Raising a 2-RDM bound without knowing the answer: 5 electrons in 5 orbitals of the cyclohexadienyl radical with its C4–H10 bond stretched to 2.85 Å

The cyclohexadienyl radical (C₆H₇, SMILES C1=C[CH]C=CC1, with its heavy atoms numbered from the left), with its C4–H10 bond stretched from 1.08 to 2.85 Å. Bond lengths in Å: C4–C5 1.36. We keep 5 electrons in 5 localized ROHF/6-31G orbitals of the doublet, and freeze the other 38. Filled in the mean field: 1 = σ(C4–H10), 2 = π(C4–C5). Half filled: 3 = p(C1) − p(C3) + p(C5). Empty: 4 = π*(C4–C5), 5 = σ*(C4–H10).

H = Σ h_pq E_pq + ½ Σ (pq|rs)(E_pq E_rs − δ_qr E_ps), where E_pq = a_p†a_q + b_p†b_q, and a and b annihilate up and down electrons. Our bounds are for this finite model, defined by these rounded integrals, with h_pq = h_qp, (pq|rs) = (qp|rs) = (rs|pq) and all others zero. All energies are in millihartree.
h11 = −1377, h22 = −1625, h33 = −1165, h44 = −1263, h55 = −1402, h15 = −253, h23 = −7, h24 = −163, h34 = 40
(11|11) = 393, (11|22) = 256, (11|33) = 181, (11|44) = 263, (11|55) = 400, (22|22) = 421, (22|33) = 292, (22|44) = 433, (22|55) = 326, (33|33) = 339, (33|44) = 302, (33|55) = 215, (44|44) = 466, (44|55) = 342, (55|55) = 457
(12|12) = 8, (13|13) = 1, (14|14) = 10, (15|15) = 176, (23|23) = 56, (24|24) = 113, (25|25) = 11, (34|34) = 59, (35|35) = 1, (45|45) = 15
(11|15) = −28, (11|23) = 4, (11|24) = 58, (11|34) = −2, (22|15) = 115, (22|23) = 32, (22|24) = 44, (22|34) = −31, (33|15) = 59, (33|23) = −34, (33|24) = −15, (33|34) = 34, (44|15) = 125, (44|23) = 37, (44|24) = 40, (44|34) = −37, (55|15) = 41, (55|23) = 6, (55|24) = 88, (55|34) = −4
(12|14) = 7, (12|25) = 8, (12|45) = 10, (14|25) = 9, (14|45) = 11, (15|23) = 3, (15|24) = 48, (15|34) = −1, (23|24) = −26, (23|34) = −54, (24|34) = 28, (25|45) = 11

We want a good lower bound on the energy E of the lowest doublet, and will compare with a trial state only at the end. The variational 2-RDM (two-electron reduced density matrix) lower bound, or bootstrap, is a semidefinite program. Its unknowns are the one- and two-body moments (expectation values), and it minimizes ⟨H⟩ under conditions that the true state meets. The moments that it finds, the minimizer, need not be those of any state. They can be taken real, and averaged over spin rotations and the changes of orbitals' signs that leave H unchanged. For an open shell, averaging over rotations makes the program smaller but the bound weaker. We start with the sum rules ⟨N⟩ = 5, ⟨E_pq N⟩ = 5⟨E_pq⟩ and ⟨S²⟩ = ¾, and with ⟨O†O⟩ ≥ 0 for every O that removes two electrons (the P condition), adds two (Q) or moves one (G). At each step we try further conditions, going on to larger ones, up to a limit, if none gains much. We shortlist them by their results, and from that list keep the cheapest that gains at least three quarters as much as the best.

For orbital 1, say, n1 = E11, m1 = 2 − n1, q1 = n1 − 1, S1 is its spin, and z1, s1 and d1 project on zero, single and double occupation. Numbers are computed in floating point unless they are called proved. Proved bounds are rounded outwards. Unproved energies and gains can be off by 1 in their last digit, as we round them so that they add up. Working uses the printed numbers, an expectation value given without working uses the unrounded moments, and a 0 may be a small number rounded.

Step 1. P, Q and G give −4579.403. We show a few of the moments, rounded, in units of 10⁻⁴.
moment | meaning | minimizer
n5 | electrons in σ*(C4–H10) | 3382
m1 | holes in σ(C4–H10) | 3237
m2 | holes in π(C4–C5) | 982
m1n5 | holes in σ(C4–H10) times electrons in σ*(C4–H10) | 6315
m2n4 | holes in π(C4–C5) times electrons in π*(C4–C5) | 1666
m1m2 | holes in σ(C4–H10) times holes in π(C4–C5) | 624
S2·S3 | spin correlation of π(C4–C5) and orbital 3 | −350
S1·S3 | spin correlation of σ(C4–H10) and orbital 3 | 338
S3·S4 | spin correlation of orbital 3 and π*(C4–C5) | −231
E51² | a pair from σ(C4–H10) to σ*(C4–H10) | −7012
E42² | a pair from π(C4–C5) to π*(C4–C5) | −3058
E51E42 | electrons from σ(C4–H10) to σ*(C4–H10) and from π(C4–C5) to π*(C4–C5) | −1606

Erdahl's T1 condition is ⟨O†O + OO†⟩ ≥ 0 for any sum O of products of three annihilators. The three-body terms cancel. T2 is like T1, but for products of a creator followed by two annihilators. The negative eigenvalues of the whole T1 matrix, over spin orbitals, add up to −4178 in those units, with most weight on products of the orbitals 135 (28%), 234 (24%), 245 (11%) and 145 (5%). Those of T2 add up to −17284, led by 5†35 (7%), 1†13 (7%), 3†15 (6%) and 2†23 (6%).

To find the numbered tests, we scan thousands of simple inequalities at the minimizer, and pick a few that it breaks, favouring short ones with a large estimated gain.

(1) An odd number of electrons in orbital 3 leaves a net spin. With Y = q3 and T = 2 S2 + S3, Y + 2Tz is odd, so its square is at least 1, and averaging over rotations gives 3Y² + 4T² ≥ 3.
⟨Y²⟩ = ⟨1 − s3⟩ = 10000 − 9699 = 301
⟨T²⟩ = ⟨3 s2 + ¾ s3 + 4 S2·S3⟩ = 3(125) + ¾(9699) + 4(−350) ≈ 6249
⟨3Y² + 4T² − 3⟩ = 3(301) + 4(6249) − 30000 = −4101, which is impossible.

(2) While π*(C4–C5) holds one electron, the other orbitals have spin 0 or 1, to make ½ in all. Then S4·S = ½(S² + S4² − (S − S4)²) is ¾ or −¼. So S4·S ≥ −¼ s4.
⟨S4·S⟩ = ⟨¾ s4 + S1·S4 + S2·S4 + S3·S4 + S4·S5⟩ = ¾(117) + (−4) + (−5) + (−231) + (−90) ≈ −242
⟨¼ s4 + S4·S⟩ = ¼(117) + (−242) ≈ −213, which is impossible.

Braces limit O to some orbitals. Three sets in braces give the orbitals for each of O's three factors. Doublet or quartet limits O to that spin. We can ask that a few orbitals have a positive reduced density matrix, with only the electron numbers and spins that the other orbitals can complete. Its higher moments are new unknowns, shared with any other condition on those orbitals.
A condition's cost is its number of Lagrange multipliers: one for an equation or inequality, and r(r + 1)/2 for each spin block with r rows, which makes 1000 for P, Q and G. Its least eigenvalue is that of its matrix at the current minimizer, in the moments' units, with a row for each distinct product of operators. Its gain is the rise in the bound when we add it and solve again. A density matrix has a row for each allowed state. Higher moments are chosen to make the least eigenvalue as large as possible, even where kept conditions share them.
To search for good orbitals for a type of condition, we estimate the gains of many choices, solve with up to three of the most promising, and list the best. Other candidates may just take the orbitals of a numbered test. In all we solve with 16 conditions, and list 8.
condition | cost | least eigenvalue | gain
(1) alone | 1 | – | 0.850
(2) alone | 1 | – | 0.366
T1 on {1,5} | 3 | −51 | 0.187
(2) for every choice of orbitals | 5 | – | 0.589
T2 on {4}†{3}{2,4} | 13 | −170 | 1.164
density matrix of {2,3} | 15 | −46 | 1.096
T1 on {2,3,4} | 37 | −200 | 4.946
quartet T2 on {2,3,4} | 45 | −280 | 2.972
We keep T1 on {2,3,4}, and the bound rises to −4574.457.

Step 2. The unit is now 10⁻³. From here on we mostly pick moments that have changed a lot, or that a test below depends on.
moment | meaning | last minimizer | minimizer
m1 | holes in σ(C4–H10) | 324 | 326
s3 | orbital 3 singly occupied | 970 | 994
z1 | σ(C4–H10) empty | 153 | 155
S3·S5 | spin correlation of orbital 3 and σ*(C4–H10) | 22 | −18
E51E24 | electrons from σ(C4–H10) to σ*(C4–H10) and from π*(C4–C5) to π(C4–C5) | 85 | 70

The negative eigenvalues of T1 add up to −200, led by 135 (32%), 245 (11%), 133 (11%) and 145 (10%). Those of T2 add up to −857, led by 1†13 (11%), 1†15 (10%), 3†15 (8%) and 5†15 (6%).

(3) The spin of orbital 3 can couple to σ(C4–H10) only while that holds one electron, and S1·S3 is −¾ in a singlet and ¼ in a triplet. So S1·S3 ≤ ¼ s1.
⟨¼ s1 − S1·S3⟩ = ¼(15) − 32 = −28.25, which is impossible.

(4) An orbital that is empty or doubly occupied acts as a spin ½ (Anderson's pseudospin), which adding a pair flips. W = ¼[(n3 − 1)(n5 − 1) − (E35² + E53²)] is a product of the pseudospins of orbital 3 and σ*(C4–H10). It is ¼ or −¾ if neither is singly occupied, and otherwise 0. So W ≤ ¼(1 − s3).
⟨¼(1 − s3) − W⟩ = ⟨¼ + ¼ q3 − ¼ s3 − ¼ q3n5 + ½ E53²⟩ = 250 + ¼(3) − ¼(994) − ¼(25) + ½(−1) = −4.5, which is impossible.

T2′ extends T2 by letting each of its two squares add its own single annihilators, on any of the same orbitals, to O.
We solve with 36 conditions, and list 12. From a long list like this one we also drop some at random, but never the best of all.
condition | cost | least eigenvalue | gain
(4) alone | 1 | – | 0.047
density matrix of {1,3} | 15 | −14 | 0.237
(3) for every choice of orbitals | 20 | – | 0.155
(4) for every choice of orbitals | 20 | – | 0.047
T2 on {1,5}†{3}{1,3} | 24 | −43 | 0.239
T1 on {1,3,5} | 37 | −31 | 0.331
quartet T2 on {2,3,4} | 45 | −1.7 | 0.104
T1 on {1,2,4,5} | 220 | −9.4 | 1.418
T1 on {1}{2,3,4,5}{1,2,3,4,5} | 231 | −32 | 1.503
T2 on {1,2,3,5}†{1}{1,4,5} | 246 | −31 | 0.644
T2′ on {1,2,4}†{1,5}{1,2,5} | 573 | −9.8 | 0.849
T2′ on {1,3,5} | 606 | −49 | 0.388
The last addition has cut the gain of quartet T2 on {2,3,4} from 2.972 to 0.104. We keep T1 on {1,2,4,5}, and the bound rises to −4573.039.

Step 3. The unit is now 10⁻⁴.
moment | meaning | last minimizer | minimizer
m1q3 | holes in σ(C4–H10) times excess electrons in orbital 3 | 267 | 84
S1·S3 | spin correlation of σ(C4–H10) and orbital 3 | 324 | 183
S3·S5 | spin correlation of orbital 3 and σ*(C4–H10) | −177 | −5
E43 | an electron from orbital 3 to π*(C4–C5) | −528 | −684
E21E54 | electrons from σ(C4–H10) to π(C4–C5) and from π*(C4–C5) to σ*(C4–H10) | −1582 | −1365

The negative eigenvalues of T1 add up to −1127, led by 135 (50%), 234 (9%), 124 (7%) and 335 (6%). Those of T2 add up to −5069, led by 5†35 (13%), 1†13 (11%), 3†15 (11%) and 1†15 (9%).

(5) This tests the amplitude for moving an electron from σ(C4–H10) to σ*(C4–H10) with the T2 operators u = E31a5, v = E35a1 and w = E35a5, writing (u,v) for ⟨u†v + vu†⟩.
(u,u) = ⟨½ m1 + ½ n5 + ½ m1q3 − ½ m1n5 − ½ q3n5 − 2 S1·S3⟩ = −193, which is already impossible
(v,v) = ⟨½ m1 + ½ n5 + ½ m1q3 − ½ m1n5 − ½ q3n5 − 2 S3·S5⟩ = 183
(w,w) = ⟨½ + ½ q3 − ½ n5 + d5 − ½ q3n5⟩ = 4850
(u,v) = ⟨−¼ m1 − ¼ n5 − ¼ m1q3 + ¼ m1n5 + ¼ q3n5 + S1·S3 − S1·S5 + S3·S5⟩ = 137
(u,w) = ⟨½ E51n5 + ½ E31E53⟩ = 734
(v,w) = ⟨−½ E51 + ½ E51n5 − ½ E51q3 − ½ E31E53⟩ = −1608
For O = 3u − 3v − w, (O,O) = 9(−193) + 9(183) + 4850 − 18(137) − 6(734) + 6(−1608) = −11758, which is impossible.

We solve with 15 conditions, and list 8.
condition | cost | least eigenvalue | gain
(5) alone | 1 | – | 0.295
(5) with any coefficients | 6 | −642 | 0.367
quartet T2 on {2,3,4} | 45 | −14 | 0.124
T1 on {1,2,3,5} | 220 | −281 | 0.514
T1 on {1}{2,3,4,5}{1,2,3,4,5} | 231 | −253 | 0.736
T1 on {2,5}{2,3,4}{1,3,4,5} | 480 | −255 | 1.076
T2 on {1,5}†{1,2,3}{3,4,5} | 731 | −309 | 0.549
density matrix of {1,2,4,5} | 750 | −1.1 | 1.937
We keep the density matrix of {1,2,4,5}, and the bound rises to −4571.102.

Step 4.
moment | meaning | last minimizer | minimizer
m1 | holes in σ(C4–H10) | 3309 | 3254
S1·S3 | spin correlation of σ(C4–H10) and orbital 3 | 183 | 106
S3·S5 | spin correlation of orbital 3 and σ*(C4–H10) | −5 | −62
E21E54 | electrons from σ(C4–H10) to π(C4–C5) and from π*(C4–C5) to σ*(C4–H10) | −1365 | −1069
E52E35 | electrons from π(C4–C5) to σ*(C4–H10) and from σ*(C4–H10) to orbital 3 | 354 | −165

The negative eigenvalues of T1 add up to −1110, led by 135 (29%), 125 (15%), 133 (11%) and 335 (10%). Those of T2 add up to −4672, led by 5†35 (7%), 3†24 (7%), 3†15 (7%) and 1†13 (6%).

(6) This tests the amplitude for moving an electron from π(C4–C5) to orbital 3 with the T2 operators u = E25a1, v = E31a5, w = E35a1 and x = E31a1.
(u,u) = ⟨m1 − ½ m1m2 − ½ m1n5 + ½ m2n5 − 2 S2·S5⟩ = 143
(v,v) = ⟨½ m1 + ½ n5 + ½ m1q3 − ½ m1n5 − ½ q3n5 − 2 S1·S3⟩ = −69, which is already impossible
(w,w) = ⟨½ m1 + ½ n5 + ½ m1q3 − ½ m1n5 − ½ q3n5 − 2 S3·S5⟩ = 266
(x,x) = ⟨½ − ½ m1 − ½ q3 + z1 + ½ m1q3⟩ = 4879
(u,v) = ⟨−½ E31E12 − ½ E52E35⟩ = 195
(u,w) = ⟨½ E32m1 + E52E35⟩ = −206
(u,x) = ⟨½ E31E52⟩ = 144
(v,w) = ⟨−¼ m1 − ¼ n5 − ¼ m1q3 + ¼ m1n5 + ¼ q3n5 + S1·S3 − S1·S5 + S3·S5⟩ = 32
(v,x) = ⟨−½ E51m1 − ½ E51q3 − ½ E31E53⟩ = −259
(w,x) = ⟨½ E51 − ½ E51m1 + ½ E31E53⟩ = 1150
For O = 4u − 4v + 3w − x, (O,O) = 16(143) + 16(−69) + 9(266) + 4879 − 32(195) + 24(−206) − 8(144) − 24(32) + 8(−259) − 6(1150) = −13619, which is impossible.

We solve with 12 conditions, and list 7.
condition | cost | least eigenvalue | gain
(6) with any coefficients | 10 | −332 | 0.077
density matrices of all pairs | 150 | −23 | 0.007
T2 on {1,5}†{2,3,4}{2,3,4} | 192 | −81 | 0.189
quartet T2 on {1,2,3,4} | 300 | −61 | 0.060
T1 on {2,5}{2,3,4}{1,3,4,5} | 480 | −177 | 0.403
density matrix of {1,2,3,4} | 750 | −6.1 | 1.314
all of T1 | 875 | −182 | 0.559
We keep the density matrix of {1,2,3,4}, and the bound rises to −4569.788.

Step 5.
moment | meaning | last minimizer | minimizer
S1·S2 | spin correlation of σ(C4–H10) and π(C4–C5) | −78 | −52
S1·S3 | spin correlation of σ(C4–H10) and orbital 3 | 106 | 31
S3·S4 | spin correlation of orbital 3 and π*(C4–C5) | −126 | −87
E51² | a pair from σ(C4–H10) to σ*(C4–H10) | −7025 | −7066
E32E42 | electrons from π(C4–C5) to orbital 3 and from π(C4–C5) to π*(C4–C5) | 294 | 351

The negative eigenvalues of T1 add up to −108, led by 135 (22%), 125 (21%), 145 (21%) and 234 (9%). Those of T2 add up to −497, led by 5†15 (11%), 1†15 (10%), 5†35 (8%) and 3†15 (7%).

We solve with 16 conditions, and list 8.
condition | cost | least eigenvalue | gain
T1 on {1,2,3,5} | 220 | −11 | 0.000
density matrix of {1,3,4,5} | 750 | −0.56 | 0.157
all of T1 | 875 | −19 | 0.067
quartet T2 | 1275 | −14 | 0.006
T2 on {2,3,4,5}†{1,5}{1,2,3,5} | 1386 | −16 | 0.024
T2′ on {1,2,3,4,5}†{1,5}{1,2,3,5} | 2810 | −26 | 0.053
T2′ on {1,2,3,5} | 2928 | −16 | 0.006
all of T2 | 9150 | −31 | 0.127
We keep the density matrix of {1,3,4,5}, and the bound rises to −4569.631.

We stop here, as the conditions' gains have become small next to their total so far.

How much is still missing? The bound has risen by 9.772, while the sum of T2's negative eigenvalues, in units of 10⁻⁴, has gone from −17284 to −121. But that sum can't see what T2 itself misses, so a small one doesn't mean a small gap. To know, we need an upper bound.
A configuration lists the number of electrons in each orbital. The upper bound comes from a trial state, here the lowest doublet eigenvector, at −4569.542. Its main configurations, with their weights rounded down, are 22100 78.1%, 02102 14.1%, 21110 2.7%, 20120 1.6%, 12101 1.2%, 11111 0.69%. So the gap was 9.861 and is now 0.089, with 99% of it closed.

These five additions cost 2507. Leaving out each addition in turn would lose 0.000, 0.000, 1.074, 1.145 and 0.157. So T1 on {1,2,4,5}, for one, could now be dropped. For comparison, P, Q and G would leave 1.886 with all of T1 at a cost of 875, or 0.419 with all of T2′ at a cost of 10455.

For the member of the multiplet with Sz = S, which S₊ annihilates, instead of the average over rotations, P, Q and G alone would cost 2795 and leave an energy gap of 3.821.

For the conditions that we kept, the Lagrange multipliers write H as a constant plus terms with nonnegative expectation values (a sum-of-squares certificate, too long to print). Rounding them and the trial state, checking in exact arithmetic and rounding the result outwards proves −4569.632 ≤ E ≤ −4569.542.
Evaluating the certificate in the trial state shows where the remaining gap is, rounded so as to add up: 0.083 in G, 0.002 in the density matrix of {1,2,4,5}, 0.002 in the density matrix of {1,2,3,4} and 0.002 in the density matrix of {1,3,4,5}. The other conditions have under 0.001 each.